A metal ion with 7 nuclei, in a field

An electron spin 1/2 has H = 100 Sᶻ + Σ A S·I (model values, MHz) with 2 × ³¹P (I = 1/2, A = 4), 4 × ¹⁴N (I = 1, A = −6) and 1 × ⁵¹V (I = 7/2, A = −24). Bound the lowest energy E at M = Sᶻ + Σ Iᶻ = −4, 0 and 6.

Bounds are rounded outwards (lower ones down, upper ones up), and the pieces' minima and the coefficients in Hψ/ψ are rounded down. Gains and percentages come from the printed bounds.

A star of bonds has no sign problem, so by Perron–Frobenius each group's total spin K is maximal in the lowest state, K = (1, 4, 7/2). Give each a piece A S·K + βSᶻ − μm, with m = Sᶻ + Kᶻ. These sum to H − μM if Σβ = 100 + 2μ, and then E ≥ μM + the sum of their minima. Their lower Breit–Rabi levels are −A/4 − μm − ½√(A²(K+½)² + 2Aβm + β²), or AK/2 ± β/2 − μm in the stretched states m = ±(K+½). With μ = 0, β = (100, 0, 0) gives E ≥ −52.079 − 12.000 − 42.000 = −106.079 at every M.

Barta's bound is E ≥ min Hψ/ψ for any ψ > 0, with the off-diagonal elements made negative. View a group as 2K qubits with n up, and take ψ = Π zⁿ. To the diagonal energy, flip-flops add −Σ|A|z(2K − n)/2 with the electron up, and −Σ|A|n/(2z) with it down.

M = −4. The basis state Sᶻ = −1/2, Kᶻ = (1, −1, −7/2) gives E ≤ −(100 + 4×1 + 6×1 + 24×7/2)/2 = −97. With μ = 2.42 the minima are:
  A = 4, β = 16, at m = 1/2: −1 − 1.21 − ½√(6² + 64 + 16²) ≥ −11.644
  A = −6, β = 65, at m = −3/2: 1.5 + 3.63 − ½√(27² + 1170 + 65²) ≥ −33.998
  A = −24, β = 23.84, at m = −4 (stretched): −42 − 11.92 + 9.68 ≥ −44.240
So E ≥ −11.644 − 33.998 − 44.240 − 9.68 = −99.562. With z = (5.99, 3.59, 1.22), Hψ/ψ is at least:
  electron up, Σn = 4: −110.6 + 13.98n₁ + 7.77n₂ + 2.64n₃, least at (0, 0, 4): −100.04
  electron down, Σn = 5: −102 − 2.334n₁ + 2.164n₂ + 2.163n₃, least at (2, 0, 3): −100.179
So E ≥ −100.179 by Barta. Diagonalizing 27 states certifies [−98.8514, −98.8513], with ⟨Kᶻ⟩ ≈ (0.99, −1.21, −3.30).

M = 0. The basis state Sᶻ = −1/2, Kᶻ = (1, 3, −7/2) gives E ≤ −(100 + 4×1 − 6×3 + 24×7/2)/2 = −85. With μ = 3.36 the minima are:
  A = 4, β = 9.72, at m = 1/2: −1 − 1.68 − ½√(6² + 38.88 + 9.72²) ≥ −9.187
  A = −6, β = 61, at m = 5/2: 1.5 − 8.4 − ½√(27² − 1830 + 61²) ≥ −32.493
  A = −24, β = 36, at m = −3: 6 + 10.08 − ½√(96² + 5184 + 36²) ≥ −46.562
So E ≥ −9.187 − 32.493 − 46.562 = −88.242. With z = (4.24, 4.24, 1.24), Hψ/ψ is at least:
  electron up, Σn = 8: −120.88 + 10.48n₁ + 9.72n₂ + 2.88n₃, least at (0, 1, 7): −91
  electron down, Σn = 9: −102 − 2.472n₁ + 2.292n₂ + 2.322n₃, least at (2, 7, 0): −90.9
So E ≥ −91 by Barta. Diagonalizing 46 states certifies [−87.2273, −87.2272], with ⟨Kᶻ⟩ ≈ (0.99, 2.53, −3.06).

M = 6. The basis state Sᶻ = −1/2, Kᶻ = (1, 4, 3/2) gives E ≤ −(100 + 4×1 − 6×4 − 24×3/2)/2 = −22. With μ = 10 the minima are:
  A = 4, β = 5, at m = 3/2 (stretched): 2 + 2.5 − 15 ≥ −10.500
  A = −6, β = 31, at m = 7/2: 1.5 − 35 − ½√(27² − 1302 + 31²) ≥ −43.349
  A = −24, β = 84, at m = 1: 6 − 10 − ½√(96² − 4032 + 84²) ≥ −59.318
So E ≥ −10.500 − 43.349 − 59.318 + 60 = −53.167. With z = (7.251, 6.501, 2.375), Hψ/ψ is at least:
  electron up, Σn = 14: −282.528 + 16.502n₁ + 16.503n₂ + 16.5n₃, least at (2, 5, 7): −51.509
  electron down, Σn = 15: −102 − 2.276n₁ + 2.538n₂ + 6.947n₃, least at (2, 8, 5): −51.513
So E ≥ −51.513 by Barta. Diagonalizing 15 states certifies [−50.658, −50.657], with ⟨Kᶻ⟩ ≈ (0.98, 3.81, 1.44).

Each bound's distance from the upper end of E's enclosure, relative to that end's gain below the basis state. The last two bounds optimize a log ψ that is quadratic in the n's:
M | gain | pieces | Barta | quadratic, lower | quadratic, upper
−4 | 1.8513 | 38% | 72% | −98.923 (3.9%) | −98.8465 (0.26%)
0 | 2.2272 | 46% | 169% | −87.38 (6.9%) | −87.2184 (0.40%)
6 | 28.657 | 8.8% | 3.0% | −50.750 (0.32%) | −50.656 (<0.01%)